Ranking 4 shapes of H₆⁵⁺

Shape I: Sites 1–6 are fixed in the xy plane at (0,1), (2,1), (3,0), (3,2), (5,2) and (7,2), with x in units of 0.9 and y in units of 0.9√3.
Shape II: Sites 1–6 are fixed in the xy plane at (0,0), (1,1), (3,1), (5,1), (6,0) and (7,1), with x in units of 0.9 and y in units of 0.9√3.
Shape III: Sites 1–6 are fixed in the xy plane at (0,0), (1,1), (2,2), (3,1), (4,0) and (5,1), with x in units of 0.9 and y in units of 0.9√3.
Shape IV: Sites 1–6 are fixed in the xy plane at (0,1), (1,0), (2,1), (3,0), (4,1) and (6,1), with x in units of 0.9 and y in units of 0.9√3.
Each site holds a proton. An electron in ℝ³ has H = −½Δ − Σ Zᵢ/rᵢ in atomic units, Zᵢ being the 6 charges and rᵢ its distances to them. How do I, II, III and IV rank by the ground energy E, and by E + U with the nuclear repulsion U?

Bounds are rounded outwards (lower ones down, upper ones up). Differences and the percentage come from the printed bounds.

First, each one's point group, its repulsion, and the upper bound from an atomic orbital exp(−Zᵢrᵢ) on the best site:
I (Cs): U = 5/1.8 + 4/√9.72 + 2/3.6 + 3/√22.68 + 1/√42.12 is in [5.4003, 5.4004]. Site 2 feels the potential 3/1.8 + 1/3.12 + 1/4.76 ≈ 2.20, and gives E ≤ −2.56.
II (Cs): U = 6/1.8 + 2/√9.72 + 2/3.6 + 2/√22.68 + 2/5.4 + 1/√42.12 is in [5.4748, 5.4749]. Site 4 feels the potential 3/1.8 + 1/3.6 + 1/4.76 ≈ 2.15, and gives E ≤ −2.52.
III (Cs): U = 7/1.8 + 3/√9.72 + 4/3.6 + 1/√22.68 is in [6.1722, 6.1723]. Site 4 feels the potential 4/1.8 + 1/3.12 ≈ 2.54, and gives E ≤ −2.87.
IV (Cs): U = 8/1.8 + 3/√9.72 + 2/3.6 + 1/√22.68 + 1/5.4 is in [6.3574, 6.3575]. Site 3 feels the potential 4/1.8 + 1/3.6 ≈ 2.50, and gives E ≤ −2.82.

By Lieb's monotonicity theorem, E can't fall if none of the 15 distances shrinks.
E(IV) ≤ E(I): going from one to the other stretches R₁₃ from 1.8 to 3.12, R₁₅ from 3.6 to 4.76, R₁₆ from 5.4 to 6.49, R₃₄ from 1.8 to 3.12, R₃₅ from 1.8 to 3.6, R₃₆ from 3.6 to 4.76 and 1 more.
E(IV) ≤ E(II): sending IV's sites 1–6 to II's 5, 4, 6, 3, 2, 1 stretches R₁₅ from 3.6 to 4.76, R₂₅ from 3.12 to 3.6, R₃₄ from 1.8 to 3.6, R₃₅ from 1.8 to 5.4 and R₃₆ from 3.6 to 6.49.

Write E = −k²/2. Relative to −½Δ + k²/2, each k/rᵢ has the eigenvalue 1/n on the nth shell of Sturmians (hydrogen orbitals with exponent k) about its site. Raising these to 1/(N+1) past shell N can only strengthen the attraction, and dropping them only weaken it, so finite matrices enclose E (Birman–Schwinger). The table has these enclosures, and how many of the 6 pairs they order.
N | I | II | III | IV | by E | by E+U | time
2 | [−3.77, −1.66] | [−3.81, −1.71] | [−3.86, −1.92] | [−3.90, −2.04] | 0 | 0 | 60 ms
4 | [−2.88, −2.40] | [−2.91, −2.33] | [−3.13, −2.80] | [−3.23, −2.86] | 0 | 2 | 80 ms
6 | [−2.77, −2.65] | [−2.77, −2.59] | [−3.075, −3.023] | [−3.163, −3.086] | 5 | 5 | 0.2 s
8 | [−2.751, −2.715] | [−2.732, −2.680] | [−3.066, −3.047] | [−3.152, −3.129] | 5 | 6 | 0.8 s
10 | [−2.745, −2.728] | [−2.725, −2.704] | [−3.0626, −3.0526] | [−3.148, −3.137] | 6 | 6 | 3.1 s

With the best bounds above, the differences in E are III − IV in [0.074, 0.096], I − III in [0.307, 0.335] and II − I in [0.003, 0.041]. So IV < III < I < II. The widest enclosure is 5.1% of the least difference between IV and II, 0.412. Despite a smaller U, I binds the electron better than II. The single orbitals wrongly put III below IV. The differences in E + U are II − I in [0.077, 0.116], III − II in [0.338, 0.370] and IV − III in [0.089, 0.111]. So I < II < III < IV.